The best order of 9 unequal screened charges in a linear harmonic trap

9 classical particles move on the x axis: 4 of kind A (charge q = 1, trap energy 0.5x² − 0.2x), 3 of kind B (charge q = 3, trap energy 1.5x²) and 2 of kind C (charge q = 4, trap energy 2x² − 0.8x). A pair at distance r adds qq′ exp(−r)/r. Find the order in the ground state, and enclose its energy E₀.

Bounds, including the cost of other orders, are rounded outwards (lower ones down, upper ones up), and the closest rival's energy down and its slack up. Percentages come from the printed bounds.

In a fixed order each pair energy is convex in x′ − x, so it lies above its tangent at trial positions, a constant force qq′ e⁻ʳ(1 + r)/r². The particles then decouple. With G the net force on one from the others and the linear term, minimizing kx²/2 − Gx, where k = q, gives E ≥ E_trial − Σ (kx − G)²/(2k) for that whole order. Take ABBBCCAAA at −3.11, −2.2, −1.26, −0.4, 0.53, 1.56, 2.35, 2.88, 3.51. For each later particle, a row gives the distance, the pair energy and the force on that particle.
A₁ | 0.91, 1.327, 2.785 | 1.85, 0.255, 0.393 | 2.71, 0.0737, 0.101 | 3.64, 0.0288, 0.037 | 4.67, 0.008, 0.01 | 5.46, 0.0008, 0.001 | 5.99, 0.0004, 0.0005 | 6.62, 0.0002, 0.0002
B₂ | 0.94, 3.7401, 7.719 | 1.8, 0.8265, 1.286 | 2.73, 0.2867, 0.392 | 3.76, 0.0743, 0.094 | 4.55, 0.007, 0.008 | 5.08, 0.0037, 0.004 | 5.71, 0.0017, 0.002
B₃ | 0.86, 4.4284, 9.578 | 1.79, 1.1193, 1.745 | 2.82, 0.2536, 0.344 | 3.61, 0.0225, 0.029 | 4.14, 0.0115, 0.014 | 4.77, 0.0053, 0.006
B₄ | 0.93, 5.091, 10.565 | 1.96, 0.8624, 1.302 | 2.75, 0.0697, 0.095 | 3.28, 0.0344, 0.045 | 3.91, 0.0154, 0.019
C₅ | 1.03, 5.5457, 10.93 | 1.82, 0.3561, 0.552 | 2.35, 0.1623, 0.231 | 2.98, 0.0682, 0.091
C₆ | 0.79, 2.2979, 5.207 | 1.32, 0.8095, 1.423 | 1.95, 0.2918, 0.442
A₇ | 0.53, 1.1106, 3.206 | 1.16, 0.2702, 0.503
A₈ | 0.63, 0.8454, 2.187
particle | G | kx | slack
A₁ | −3.1277 | −3.11 | 0.000157
B₂ | −6.72 | −6.6 | 0.00240
B₃ | −3.604 | −3.78 | 0.00516
B₄ | −1.061 | −1.2 | 0.00322
C₅ | 1.735 | 2.12 | 0.0185
C₆ | 6.408 | 6.24 | 0.00353
A₇ | 2.383 | 2.35 | 0.000545
A₈ | 2.9365 | 2.88 | 0.00160
A₉ | 3.4502 | 3.51 | 0.00179
The rows' pair energies sum to 1.6939 + 4.94 + 5.8406 + 6.0729 + 6.1323 + 3.3992 + 1.3808 + 0.8454, and the trap adds 30.4170. The minimum for ABBBCCAAA is therefore in [60.685, 60.723].

trial for ABBBCCAAA | lower | upper | gap/E₀
equal spacing 0.8 from −2.8, matched to the equilibrium | 26 | 64 | 63%
equilibrium rounded to 0.1 | 57.9 | 60.9 | 4.9%
equilibrium rounded to 0.01 | 60.685 | 60.723 | 0.063%
equilibrium rounded to 0.001 | 60.72033 | 60.72053 | 0.00033%

The closest rival, BBBCCAAAA, taken at −2.6, −1.58, −0.69, 0.24, 1.26, 1.99, 2.46, 2.97, 3.59, has the unbalanced forces 0.003, 0.174, −0.136, 0.099, −0.305, 0.098, 0.073, 0.062, −0.069, so it can't go below its energy less its slack, 60.973 − 0.033 = 60.94. Certifying all 1260 orders at their equilibria, in interval arithmetic, took 2.8 s. The table has the lowest 14 and the highest two.
rank | order | spacings | E, at least
1 | ABBBCCAAA | 0.91, 0.95, 0.86, 0.92, 1.04, 0.79, 0.53, 0.62 | 60.72051
2 | BBBCCAAAA | 1.02, 0.88, 0.93, 1.02, 0.74, 0.47, 0.51, 0.61 | 60.972
3 | ABBBCACAA | 0.91, 0.94, 0.86, 0.92, 0.70, 0.72, 0.87, 0.64 | 61.194
4 | AABBBCCAA | 0.63, 0.76, 0.89, 0.84, 0.92, 1.07, 0.88, 0.65 | 61.214
5 | BBBCACAAA | 1.02, 0.88, 0.92, 0.69, 0.70, 0.78, 0.53, 0.62 | 61.231
6 | BABBCCAAA | 0.74, 0.67, 0.85, 0.92, 1.04, 0.79, 0.53, 0.62 | 61.306
7 | ABBCBCAAA | 0.91, 0.95, 0.95, 0.91, 0.95, 0.79, 0.53, 0.62 | 61.329
8 | BBBACCAAA | 1.02, 0.87, 0.61, 0.67, 1.03, 0.79, 0.53, 0.62 | 61.349
9 | ABBBACCAA | 0.91, 0.94, 0.85, 0.60, 0.67, 1.06, 0.88, 0.65 | 61.418
10 | BBABCCAAA | 1.01, 0.64, 0.61, 0.92, 1.03, 0.79, 0.53, 0.62 | 61.459
11 | ABABBCCAA | 0.90, 0.68, 0.64, 0.83, 0.92, 1.06, 0.88, 0.65 | 61.525
12 | ABBABCCAA | 0.91, 0.94, 0.62, 0.60, 0.91, 1.06, 0.88, 0.65 | 61.591
13 | BBCBCAAAA | 1.03, 0.98, 0.91, 0.93, 0.73, 0.47, 0.51, 0.61 | 61.660
14 | AABBCBCAA | 0.63, 0.76, 0.90, 0.93, 0.91, 0.98, 0.88, 0.65 | 61.74
1259 | CCAAABABB | 1.12, 0.64, 0.37, 0.36, 0.54, 0.59, 0.61, 0.98 | 71.55
1260 | CCAAAABBB | 1.12, 0.64, 0.37, 0.35, 0.36, 0.55, 0.83, 0.99 | 72.08
The first equilibrium's energy is at most 60.72052. So 60.72051 ≤ E₀ ≤ 60.72052, and the ground state is ABBBCCAAA. Any other order costs at least 0.25 more, about 0.41% of E₀.